Two qubits with antisymmetric exchange, and two modes with rotating-wave and quadrature coupling

With Pauli matrices X, Y, Z and untruncated oscillators a and b, in units of a's quantum,
H = 0.5(X₁Z₂ − Z₁X₂) + a†a + 0.5b†b + [(0.6X₂ − 0.6iY₂)a† + h.c.] + [0.6i(Y₁ + Y₂)b† + h.c.].
Bound the ground energy E from below, by sums of squares and by constraints on the ground state's moments.

Bounds are rounded outwards (lower ones down, upper ones up). Gaps and percentages come from the printed numbers, unless stated otherwise.

H is real and commutes with X₁Z₂(−1)^(a†a + b†b). A Ritz state with up to 25 quanta gives E ≤ −3.2919016, which is S ≈ 2.29 below the uncoupled level at −1.000. Dropping the squares A†A with A = 0.6X₂ − 0.6iY₂ + a and 0.5A†A with A = 1.2i(Y₁ + Y₂) + b leaves −2.16 − 0.72Z₂ + 0.5(X₁Z₂ − Z₁X₂) − 1.44Y₁Y₂, so E ≥ −3.8441, a gap of 0.24 S.

Any other squares A†A may be dropped too, if what remains acts on the qubits alone. Letting A combine a, a†, b, b† and qubit operators of the same symmetry gives −3.3624, closing 87% of that gap. Further terms in A, the best pair first, with the runners-up in brackets:
Z₂a and Z₂a†: −3.3091, 97% closed (in their place, the pair with Z₂b would reach about −3.3207 and that with iY₁X₂a −3.3282).
Y₁Y₂b and Y₁Y₂b†: −3.2955, 99% closed (in their place, the pair with iZ₁Y₂b would reach about −3.3048 and that with X₁b −3.3050).
Y₁Y₂a and Y₁Y₂a†: −3.2935, 99.7% closed (in their place, the pair with iY₁X₂a would reach about −3.2941 and that with Z₂b −3.2952).

Pruned and rounded, such a certificate is H = R + Σ Qᵢⱼvᵢ†vⱼ, with Q positive semidefinite and given by its lower triangle:
v = (iY₁, X₂, iY₂, iY₁Z₂, a, a†, b, b†, Z₂a, Z₂a†),
Q = [0.93; −0.092, 0.248; 0.375, 0.234, 1.375; 0.213, −0.125, −0.361, 0.232; 0.122, −0.125, −0.281, 0.114, 0.194; −0.067, 0.054, 0.117, −0.069, −0.05, 0.025; 0.628, 0.008, 0.526, 0.042, 0.011, −0.012, 0.488; 0.028, −0.008, −0.074, 0.042, 0.012, −0.011, 0, 0.012; −0.139, −0.146, 0.462, −0.251, −0.021, 0.048, 0.011, −0.073, 0.745; 0.044, 0.056, 0.209, −0.062, −0.048, 0.021, 0.073, −0.011, 0.05, 0.036].
Expanding reproduces H's terms with oscillators, for example:
X₂a: −0.125 + 0.054 + 0.462 + 0.209 = 0.6
iY₂a: 0.146 + 0.056 + 0.281 + 0.117 = 0.6
iY₁b: −0.628 + 0.028 = −0.6
iY₂b: −0.526 − 0.074 = −0.6
a†a: 0.194 + 0.025 + 0.745 + 0.036 = 1
b†b: 0.488 + 0.012 = 0.5
iY₁a: −0.122 − 0.067 + 0.251 − 0.062 = 0
X₂b: 0.008 − 0.008 = 0
iY₁Z₂a: 0.139 + 0.044 − 0.114 − 0.069 = 0
iY₁Z₂b: −0.042 + 0.042 = 0
What remains is R = −2.858 + 0.5(X₁Z₂ − Y₁Y₂ − Z₁X₂), whose lowest eigenvalue gives E ≥ −3.358. This short version closes 88% of the first gap.

Allowing every A that is linear in the oscillators is the same as minimizing ⟨H⟩ over moments of degree 2 with all ⟨A†A⟩ ≥ 0, and gives −3.29237. An eigenstate also has ⟨[H, O]⟩ = 0, which that optimum violates. Of the most violated cases, these four gain most, with shares from unrounded bounds:
[H, iY₁Z₂b] = 0.6Z₂ − 0.6iY₁X₂ − Z₁b − 0.5iY₁Z₂b − 1.2i(Y₁X₂ab − Y₁X₂a†b − Y₁X₂b² + Y₁X₂b†b) + 1.2(Y₁Y₂ab + Y₁Y₂a†b) has the mean −0.016. Imposed alone, it closes 3.3% of what is left.
[H, iY₂b] = 0.6 + 0.6Y₁Y₂ − 0.5iY₂b + X₁X₂b + Z₁Z₂b − 1.2(Z₂ab + Z₂a†b) has the mean 0.0024. Imposed alone, it closes 1.2% of what is left.
[H, iY₁b] = 0.6 + 0.6Y₁Y₂ − 0.5iY₁b − X₁X₂b − Z₁Z₂b has the mean −0.0012. Imposed alone, it closes under 1% of what is left.
[H, iY₁Z₂a] = 0.6iY₁X₂ + 0.6Y₁Y₂ − Z₁a − iY₁Z₂a − 1.2i(Y₁X₂a² − Y₁X₂a†a − Y₁X₂ab + Y₁X₂b†a) + 1.2(Y₁Y₂a² + Y₁Y₂a†a) has the mean −0.0050. Imposed alone, it closes under 1% of what is left.
A ground state has ⟨O†[H, O]⟩ ≥ 0 as well, since O cannot lower its energy. The cases that limit the fourth moments are
O = a²: ⟨1.2X₂a†²a − 1.2iY₂a†²a + 2a†²a²⟩ ≤ 0.
O = ab: ⟨0.6i(Y₁a†b†a + Y₂a†b†a − Y₂a†b†b) + 0.6X₂a†b†b + 1.5a†b†ab⟩ ≤ 0.
O = b²: ⟨1.2i(Y₁b†²b + Y₂b†²b) + b†²b²⟩ ≤ 0.

In the table O runs over the products whose commutator fits the degree, and ⟨Oᵢ†[H, Oⱼ]⟩ is a positive matrix.
constraints | moments | lower bound | gap/S | time
degree 2: squares | 65 | −3.29237 | 2.0e-4 | 20 ms
and [H, O] | 65 | −3.29222 | 1.4e-4 | 20 ms
and O†[H, O] | 65 | −3.29222 | 1.4e-4 | 50 ms
degree 4: squares alone | 291 | −3.29237 | 2.0e-4 | 0.3 s
and O†[H, O] for O = a², ab, b² | 291 | −3.29201 | 4.7e-5 | 0.3 s
and [H, O] | 291 | −3.291958 | 2.5e-5 | 0.3 s
and O†[H, O] | 291 | −3.2919050 | 1.5e-6 | 0.8 s
Squares of degree 4 alone gain nothing, as their quartic terms cannot cancel. The solver's residuals are bounded with the ground state's ‖aᵏψ‖ ≤ 1.2ᵏ and ‖bᵏψ‖ ≤ 2.4ᵏ, which follow from taking those powers for O. Maximizing ⟨H⟩ under the last row's constraints gives E ≤ −3.291862 with no trial state.

With ⟨H⟩ held below the Ritz bound, the sixth row encloses these moments of the equal mixture of ground states:
moment | first row's optimum (uncertified) | proved
⟨X₁Z₂⟩ | −0.003 | [−0.003, 0.000]
⟨Z₁X₂⟩ | 0.004 | [0.003, 0.005]
⟨X₂a⟩ | −0.092 | [−0.0911, −0.0907]
⟨iY₂a⟩ | −0.587 | [−0.5877, −0.5873]
⟨iY₁b⟩ | 2.377 | [2.377, 2.379]
⟨iY₂b⟩ | 2.341 | [2.341, 2.344]
⟨a²⟩ | −0.297 | [−0.2982, −0.2978]
⟨a†a⟩ | 0.360 | [0.3593, 0.3597]
⟨b†b⟩ | 5.658 | [5.657, 5.663]